Moment hierarchy for the transverse-field Ising antiferromagnet on the kagome lattice, h = 2

Spins 1/2 with Pauli matrices X, Y, Z sit on the infinite kagome lattice (3.6.3.6). Its 2D cell has three sites (A1 to A3), and A2(0,1) is A2 shifted by (0,1) cells. Each cell's six bonds are equivalent, with J = 1: A1–A2, A1–A2(0,1), A1–A3, A1–A3(−1,1), A2–A3, A2–A3(−1,0).
H = Σ J ZᵢZⱼ − h Σ Xᵢ counts each bond once, with h = 2. Bound the ground-state energy per site, e.

Bounds and proved ranges are rounded outwards (lower ends down, upper ends up). Gaps and percentages come from the printed numbers.

Let z be the mean of ⟨ZZ⟩ over the bonds and x that of ⟨X⟩ over the sites. Then e = 2z − 2x. Squares give a first bound. Products are symmetrized, so that anticommuting strings cancel, and a string outside H is bounded by ±1.
Call A1 site 0 and A2, A3, A2(0,1), A3(−1,1) sites 1 to 4, with T₁ = Z₀Z₁+Z₀Z₂+Z₀Z₃+Z₀Z₄ and T₂ = X₀. For V = −1.24 − 0.23 T₁ + T₂,
  0 ≤ V² = 1.5376 + 0.5704 T₁ − 2.48 T₂ + 0.0529 T₁² − 0.46 T₁T₂ + T₂².
On average T₁ = 4z, T₂ = x, T₁² ≤ 12 + 4z, T₁T₂ = 0 and T₂² = 1, so 2.4932 z − 2.48 x ≥ −3.1724.
Multiplying by 0.8022 gives e ≥ −2.5449 + R, with the remainder R = −0.00005 z − 0.01055 x (rounded away from zero). Since z ≤ 1 and x ≤ 1, R ≥ −0.0106. So e ≥ −2.5555.

Any state bounds e from above. These repeat a unit along the given cell vectors, perhaps with commuting or disjoint gates on top, so that interval arithmetic can evaluate them on the infinite lattice.
optimized unit | repeated by | e ≤
three unentangled spins | (1,0) (0,1) | −2 + 10⁻⁶
three spins with 6 commuting gates exp(−iθSᶻSᶻ), one a bond, in local axes | (1,0) (0,1) | −2.1861
one 12-site cluster | (2,0) (0,2) | −2.1483
one 12-site cluster joined by two 4-site gates | (2,0) (0,2) | −2.1957

The matrix ⟨P†Q⟩ over any list of operators is positive semidefinite in every state. A ground state averaged over symmetries keeps its energy, so entries can be equated under translations and 12 point operations, and many vanish or coincide by spin symmetries and time reversal. Optimizing over the remaining entries, or moments, is a semidefinite program, whose dual certificate is verified in interval arithmetic. The list is centred on A1, with 1 included, and reach is the sum of an operator's sites' distances from the centre, in bonds. For example, with A1, A2, A3, A2(0,1) as sites 0 to 3, the matrix's real part includes
P \ Q | Z₀ | Z₁ | Z₂ | Z₃ | iY₀
Z₀ | 1 | z | z | z | x
Z₁ | z | 1 | z | ⟨Z₁Z₃⟩ | 0
Z₂ | z | z | 1 | ⟨Z₂Z₃⟩ | 0
Z₃ | z | ⟨Z₁Z₃⟩ | ⟨Z₂Z₃⟩ | 1 | 0
iY₀ | x | 0 | 0 | 0 | 1

rung | operators added (how many) | moments | e ≥ | relative gap to −2.1957 | uncertified z, x | seconds
1 | X, Y, Z to reach 1 (15); H's own bond strings to reach 1 (4) | 13 | −2.2361 | 1.8% | −0.22, 0.89 | <0.1
2 | X, Y, Z to reach 3 (81); H's own bond strings to reach 5 (34) | 137 | −2.2129 | 0.78% | −0.20, 0.90 | 0.1
3 | other Pauli strings on bonds to reach 2 (48) | 306 | −2.2017 | 0.27% | −0.18, 0.92 | 0.2
4 | products of spins two steps apart to reach 2 (108) | 743 | −2.2007 | 0.23% | −0.18, 0.92 | 0.8
5 | three-spin products to reach 2 (162) | 1311 | −2.2003 | 0.21% | −0.18, 0.92 | 2
6 | X, Y, Z to reach 5 (201); H's own bond strings to reach 8 (76); other Pauli strings on bonds to reach 4 (144); products of spins two steps apart to reach 3 (180); three-spin products to reach 3 (378) | 6458 | −2.1999 | 0.19% | −0.18, 0.92 | 86
Three-spin products live on connected triples.

Starting from rung 5's −2.2003, each group of operators is either dropped or extended by one shell, and the extensions' gains were used to choose rung 6:
operators | e ≥ if dropped | next reach (how many) | moments | e ≥ if extended
X, Y, Z | −2.2019 | 4 (135) | 2037 | −2.2001
H's own bond strings | −2.2003 | 6 (44) | 1452 | −2.2003
other Pauli strings on bonds | −2.2005 | 3 (112) | 1692 | −2.2002
products of spins two steps apart | −2.2004 | 3 (180) | 1935 | −2.2002
three-spin products | −2.2007 | 3 (378) | 2157 | −2.2002
Dropping X, Y, Z costs most, 0.0016 or 35% of that rung's gap. Adding other Pauli strings on bonds gained 0.0112 at first, but only 0.0002 of that is lost by dropping them now.

Rung 6 raises the −2.5555 worked out above to −2.1999, with a separate certificate that isn't printed. So −2.1999 ≤ e ≤ −2.1957, which is 0.1957 to 0.1999 below the unentangled state's −2. Diagonalizing 12 sites with periods (2,−2) (1,1) gives an uncertified −2.2036, which the lower bound rules out for the infinite lattice. Minimizing and maximizing a mean under rung 5 and e ≤ −2.1957 bounds it too.
symmetry-averaged mean | rung 6, uncertified | best trial state | proved range
z | −0.179 | −0.173 | −0.203 to −0.155
x | 0.921 | 0.925 | 0.895 to 0.943
ZZ on A1–A2(1,0) (2 steps) | 0.047 | not run | 0.003 to 0.094
ZZ on A1–A1(0,1) (2 steps) | 0.042 | not run | 0.002 to 0.090
ZZ on A1–A1(1,0) (3 steps) | −0.024 | not run | −0.086 to 0.043
ZZ on A1–A2(−1,0) (3 steps) | −0.009 | not run | −0.049 to 0.027
ZZ on A1–A1(1,1) (4 steps) | 0.002 | not run | not run

At other values of h, rung 5 and a state with commuting gates, its repeating unit and angles chosen afresh for each row, give these bounds, beside the rung's uncertified means:
h | e ≥ | e ≤ | relative gap | z | x | ZZ on A1–A2(1,0)
0.5 | −0.9567 | −0.9052 | 5.7% | −0.31 | 0.67 | 0.13
1 | −1.3274 | −1.2829 | 3.5% | −0.26 | 0.80 | 0.10
1.5 | −1.7495 | −1.7252 | 1.4% | −0.22 | 0.88 | 0.07
2.5 | −2.6670 | −2.6582 | 0.33% | −0.15 | 0.94 | 0.03
3 | −3.1432 | −3.1373 | 0.19% | −0.13 | 0.96 | 0.03
4 | −4.1113 | −4.1083 | 0.073% | −0.11 | 0.98 | 0.02